Eight spin-½ electrons on Haldane's sphere at 2l = 6 with V₀ and V₁ repulsion, total spin 0

N = 8 spin-½ electrons share the 7 orbitals of one Landau level on a sphere, a finite shell with l = 3. That is one flux quantum above the value 2l = (3/4) N − 1 of the singlet ν = 4/3 state. With n_m the number of pairs of angular momentum 2l − m (spin triplets for odd m, singlets otherwise), and Haldane's pseudopotentials V_m as coefficients,
H = n₀ + 0.25 n₁.
Bound the lowest energy E with total spin S = 0.

After allowing for any numerical error, bounds are rounded outwards (lower ones down, upper ones up), and the certificate's constant down. Gaps come from the printed numbers, and the shares of the excess are rounded to sum to 100%.

The 7 numbers n_m ≥ 0 sum to 28, of which S(S + 1)/2 + 3N(N − 2)/8 = 18 are triplets. Spread evenly over the pair states they give 7.000, the mean energy of all 490 states with S = S_z = 0. The best S = 0 vector in 119 occupation states (30 ms) gives E ≤ 4.633. Gaps to the upper bound are given as shares of the 2.367 gained below that mean.

Minimizing ⟨H⟩ over mean n_m, under conditions that every state obeys, bounds E from below. The rank-k density multipole has the square G_k = 8 + 2 Σ R_k(m) n_m ≥ 0, where the 6j symbol in R_k(m) = 7(−1)^m{3 3 6−m; 3 3 k} makes it a polynomial in x = (6 − m)(7 − m)/24 − 1: R₁ = x, R₂ = (24 x² + x − 8)/15. The spin density gives G′_k = 24 + 2 (Σ_triplet − 3 Σ_singlet) R_k n_m ≥ 0. The six holes form h_m = n_m − (1/7) w_m ≥ 0 pairs in a channel of w_m states, so n₀ ≥ 13/7, n₁ ≥ 33/7, n₂ ≥ 9/7 and so on.
With G₁ alone, the minimum 2.222 has n₁ = 80/9, n₂ = 10 and n₃ = 82/9, where R₁ ≈ 0.250, −0.167, −0.500 and G₁ = 0.
With G₁ and G₂ alone, the minimum 3.482 has n₁ = 195/14, n₂ = 7.5, n₅ = 57/14 and n₆ = 2.5, where R₂ ≈ −0.417, −0.500, 0.750, 1.000 and G₁ = G₂ = 0.
With G₁, …, G₃ alone, the minimum 4.199 has n₀ = 20/11, n₁ = 200/21, n₂ = 90/11, n₃ = 10/3 and n₅ = 36/7, where R₃ ≈ 0.167, −0.500, 0.167, 0.500, −0.500 and G₁ = G₂ = G₃ = 0.
With G₁, …, G₆ alone, the minimum 4.201 has n₀ ≈ 1.82, n₁ ≈ 9.54, n₂ ≈ 8.13, n₃ = 262/77, n₅ ≈ 5.05 and n₆ ≈ 0.0594, where R₆ ≈ 0.001, −0.008, 0.045, −0.167, −0.750, 1.000 and G₁ = G₂ = G₃ = G₆ = 0.
Each row gives the bound, and the multipole that its minimum violates most (relative to its constant term), both from unrounded n_m.
conditions | E ≥ | gap | worst multipole | time
G_k, k ≤ 1 | 2.222 | 102% | G₂ = −12 | <1 ms
G_k, k ≤ 2 | 3.482 | 49% | G₃ = −13 | <1 ms
G_k, k ≤ 3 | 4.199 | 18% | G′₄ = −4.8 | <1 ms
G_k, k ≤ 4 | 4.199 | 18% | G′₄ = −4.8 | <1 ms
G_k, k ≤ 5 | 4.199 | 18% | G′₄ = −4.8 | <1 ms
G_k, k ≤ 6 | 4.201 | 18% | G′₄ = −5.1 | <1 ms
all G_k, G′_k | 4.220 | 17% | all ≥ 0 | 1 ms
+ holes | 4.309 | 14% | all ≥ 0 | 2 ms

A rounded certificate for the full linear program subtracts
0.1964 G₁ + 0.0836 G₂ + 0.0156 G′₄ + 0.445 h₀ + 0.1242 h₆ + 0.0346 (triplets − 18)
from H, leaving the constant −1.14743 and pair energies ≥ 0.19485. So E ≥ 28·0.19485 − 1.14743 ≥ 4.308. The best trial state's excess of 0.325 over that sits, by unrounded values, in G′₄ (50%), G₂ (24%), h₆ (23%) and h₀ (3%). The unrounded certificate, which isn't printed, proves the stronger 4.309.

For cubic O, O†O + OO† has no three-body part, so it constrains the n_m too. Its positivity for O = a†a†a† (T1: 13 blocks up to 2×2, 20 ms) gives 4.607 (gap 1.1%). Adding O = a†a†a (T2: 19 blocks up to 7×7, 50 ms) leaves the bound as it is. In all, 4.607 ≤ E ≤ 4.633, with the lower bound from the run with T1, whose own certificate isn't printed.

The mean n_m at each optimum, and the structure factor from all the unrounded n_m (uncertified):
m | x | spread evenly | linear program | + T1, T2 | best trial
0 | 0.75 | 4.64 | 1.86 | 1.86 | 1.88
1 | 0.25 | 9.43 | 9.81 | 11.00 | 11.01
2 | −0.17 | 3.21 | 7.00 | 4.18 | 4.03
3 | −0.50 | 6.00 | 4.13 | 5.14 | 5.21
4 | −0.75 | 1.79 | 1.00 | 3.21 | 3.34
5 | −0.92 | 2.57 | 4.05 | 1.86 | 1.78
6 | −1.00 | 0.36 | 0.14 | 0.76 | 0.75
G_k/8 for k = 1, …, 6, linear program: 0, 0, 0.16, 1.15, 1.09, 0.27.
+ T1, T2: 0.001, 0.10, 0.23, 0.48, 0.70, 0.99.
Best trial: 0.00, 0.11, 0.25, 0.43, 0.69, 1.01.

The same conditions, spin by spin:
S | E ≥ | E ≤
0 | 4.607 | 4.633
1 | 4.607 | 4.671
2 | 4.607 | 4.764
3 | 4.803 | 5.001
The ground state must have S = 0, 1 or 2. A Zeeman term −B S_z forces S = 3 when B > 0.394, and can't when 0 ≤ B < 0.066.